Band minimum with anisotropic spin–orbit coupling, in a hexagonal lattice with plane group p31m

A spin-½ particle in the infinite plane has H = p² + 0.3 p₁σy − 0.15 p₂σx + V, where p₁ and p₂ are the components of −i∇ along ∇x and across it (on the side of ∇y), and

V = 0.6 C₁ + 0.3 C₂
C₁ = cos(2x − y) + cos(x − 2y) + cos(x + y)
C₂ = sin(3x − 2y) + sin(3x − y) − sin(2x − 3y) − sin(2x + y) − sin(x − 3y) − sin(x + 2y)

The coordinates are the phases bᵢ·r of the cell's reciprocal basis, so ∇² = ∂x² + ∂x∂y + ∂y², with energies in units of ħ²b₁²/2m. Reciprocal vectors G = (h, j) have integer entries, and |G|² = h² + hj + j². Bound its least energy E₁ over all Bloch vectors.

Bounds are rounded outwards (lower ones down, upper ones up), and squared distances are rounded up. Percentages come from the printed numbers.

Term by term V ≥ −(0.6×3 + 0.3×6) = −3.6, and subdividing the cell proves V ≥ v = −1.81. First bound E₀, the least energy of p² + V, whose eigenfunction is positive and so fully symmetric.

function | t = p² | mean square
f₁ = 1 | 0 | 1
f₂ = cos(2x − y) + cos(x − 2y) + cos(x + y) | 3 | 3/2
f₃ = sin(3x − 2y) + sin(3x − y) − sin(2x − 3y) − sin(2x + y) − sin(x − 3y) − sin(x + 2y) | 7 | 3
f₄ = cos 3x + cos 3y + cos(3x − 3y) | 9 | 3/2
f₅ = cos(4x − 2y) + cos(2x − 4y) + cos(2x + 2y) | 12 | 3/2
f₆ = sin(4x − 3y) + sin(4x − y) − sin(3x − 4y) − sin(3x + y) − sin(x − 4y) − sin(x + 3y) | 13 | 3
f₇ = sin(5x − 3y) + sin(5x − 2y) − sin(3x − 5y) − sin(3x + 2y) − sin(2x − 5y) − sin(2x + 3y) | 19 | 3

C₁f₁ = f₂
C₂f₁ = f₃
Vf₁ = 0.6 f₂ + 0.3 f₃
C₁f₂ = (3/2) f₁ + f₂ + f₄ + (1/2) f₅
C₂f₂ = −(1/2) f₃ + (1/2) f₆ + (1/2) f₇
Vf₂ = 0.9 f₁ + 0.6 f₂ − 0.15 f₃ + 0.6 f₄ + 0.3 f₅ + 0.15 f₆ + 0.15 f₇

Orthogonal to f₁ and f₂, p² + V ≥ t + v ≥ 1 − 1.81 = −0.81. So E = −0.811 is a lower bound if the Schur complement of p² + V − E on f₁ and f₂ is nonnegative. Each other function lowers that by at most the product of its couplings over t + v − E, which leaves [[a, b], [b, c]], with
a = 0.811 − 0.27/6.001 ≥ 0.766
c = 6.6165 − 0.0675/6.001 − 0.54/8.001 − 0.135/11.001 − 0.0675/12.001 − 0.0675/18.001 ≥ 6.5161
|b| = |0.9 + 0.135/6.001| ≤ 0.9225
As a > 0 and ac ≥ b², E₀ ≥ −0.811. From above, f₁ + u f₂ has energy (1.8 u + 5.4 u²)/(1 + 1.5 u²), and u = −0.16 gives E₀ ≤ −0.144. More functions give −0.19080 ≤ E₀ ≤ −0.19079.

Without V the least energy is min [p² − 0.3 |p|] = −0.0225, so E₁ ≥ −1.8325. Multiplying the minimizing spinor plane wave by that eigenfunction gives E₁ ≤ E₀ − 0.0225 ≤ −0.2132. Completing squares, H = (p₁ + 0.15σy)² + (p₂ − 0.075σx)² − 0.028125 + V. A gauge field, even a matrix one, can't bring the kinetic energy below that of the spinor's modulus, so this diamagnetic inequality gives E₁ ≥ E₀ − 0.028125 ≥ −0.2190. Or give a share s of p² to the spin terms and the rest to V, and add the two parts' least energies. These rows include the best of s = 0.1, 0.2, …, 0.9:

s | spin part ≥ | lattice part ≥ | E₁ ≥
0.1 | −0.2250 | −0.2088 | −0.4338
0.3 | −0.0750 | −0.2569 | −0.3319
0.5 | −0.0450 | −0.3335 | −0.3785

V's symmetries that keep the two axes, with the spin turned to match, and time reversal leave 1/4 of the zone, a quadrilateral with corners Γ = (0, 0), M = (1/2, 0), K = (1/3, 1/3) and K′ = (−1/3, 2/3). Keep 218 spinor waves, and use H ≥ p² − 0.3 |p| − 1.81 on the rest, with |p| ≥ |G| − max |k|, in a Schur complement at energy 0.4, to get a lower matrix. Cut the domain into cells, and let μ be the lower matrix's least eigenvalue at k, which is at most the lowest band there. For any point c, μ − |k − c|² is concave in k, so its least value at the corners bounds the whole cell. With rounded entries, eight triangles give E₁ ≥ −0.2148:

corners | μ there | c | squared distance to c | least difference
(−1/6, 1/3), (1/6, 1/6), K′ | −0.1569, −0.1885, −0.0351 | (0.06, 0.26) | 0.0402, 0.0102, 0.1602 | −0.1987
Γ, (1/8, 0), (1/12, 1/12) | −0.1932, −0.2132, −0.2099 | (0.12, 0.02) | 0.0172, 0.0004, 0.0031 | −0.2136
Γ, (1/6, 1/6), (−1/6, 1/3) | −0.1932, −0.1885, −0.1569 | (0.06, 0.09) | 0.0171, 0.0255, 0.0555 | −0.2140
(1/12, 1/12), (1/4, 0), (1/6, 1/6) | −0.2099, −0.2047, −0.1885 | (0.15, 0.05) | 0.0034, 0.0075, 0.0159 | −0.2133
(1/8, 0), (1/4, 0), (1/12, 1/12) | −0.2132, −0.2047, −0.2099 | (0.15, 0.02) | 0.0016, 0.0084, 0.0043 | −0.2148
(1/6, 1/6), K, K′ | −0.1885, −0.0351, −0.0351 | (0.07, 0.26) | 0.0091, 0.0941, 0.1641 | −0.1992
(1/6, 1/6), M, K | −0.1885, −0.1028, −0.0351 | (1/6, 1/6) | 0, 0.0834, 0.0834 | −0.1885
(1/4, 0), M, (1/6, 1/6) | −0.2047, −0.1028, −0.1885 | (0.24, 0.02) | 0.0003, 0.0628, 0.0162 | −0.2050

Ritz's value at about (0.150, 0), found by the bisection below, gives E₁ ≤ −0.213766. The slack is the distance to the best upper bound, as a share of E₀ − E₁ ≈ 0.0230. Now bisect the worst cell repeatedly, each half keeping its parent's bound if that is better. Here the corner values and distances aren't rounded.

method | E₁ ≥ | slack | time
diamagnetic | −0.2190 | 23% | –
sharing, s = 0.3 | −0.3319 | 514% | –
two triangles | −0.2239 | 44% | 0.1 s
eight triangles | −0.21416 | 1.7% | 0.6 s
30 triangles | −0.213768 | 0.0087% | 2.0 s

So −0.213768 ≤ E₁ ≤ −0.213766. At Γ the band is at least −0.1932, so the minimum isn't there. The spin terms gain between 1.02 and 1.03 times what they do without V. At other couplings:

spin–orbit terms times | E₀ − E₁ | without V | a near-best k
0.5 | [0.0057, 0.0058] | 0.0056 | (0.08, 0)
1 | [0.0229, 0.0230] | 0.0225 | (0.15, 0)
1.5 | [0.0517, 0.0518] | 0.0506 | (0.23, 0)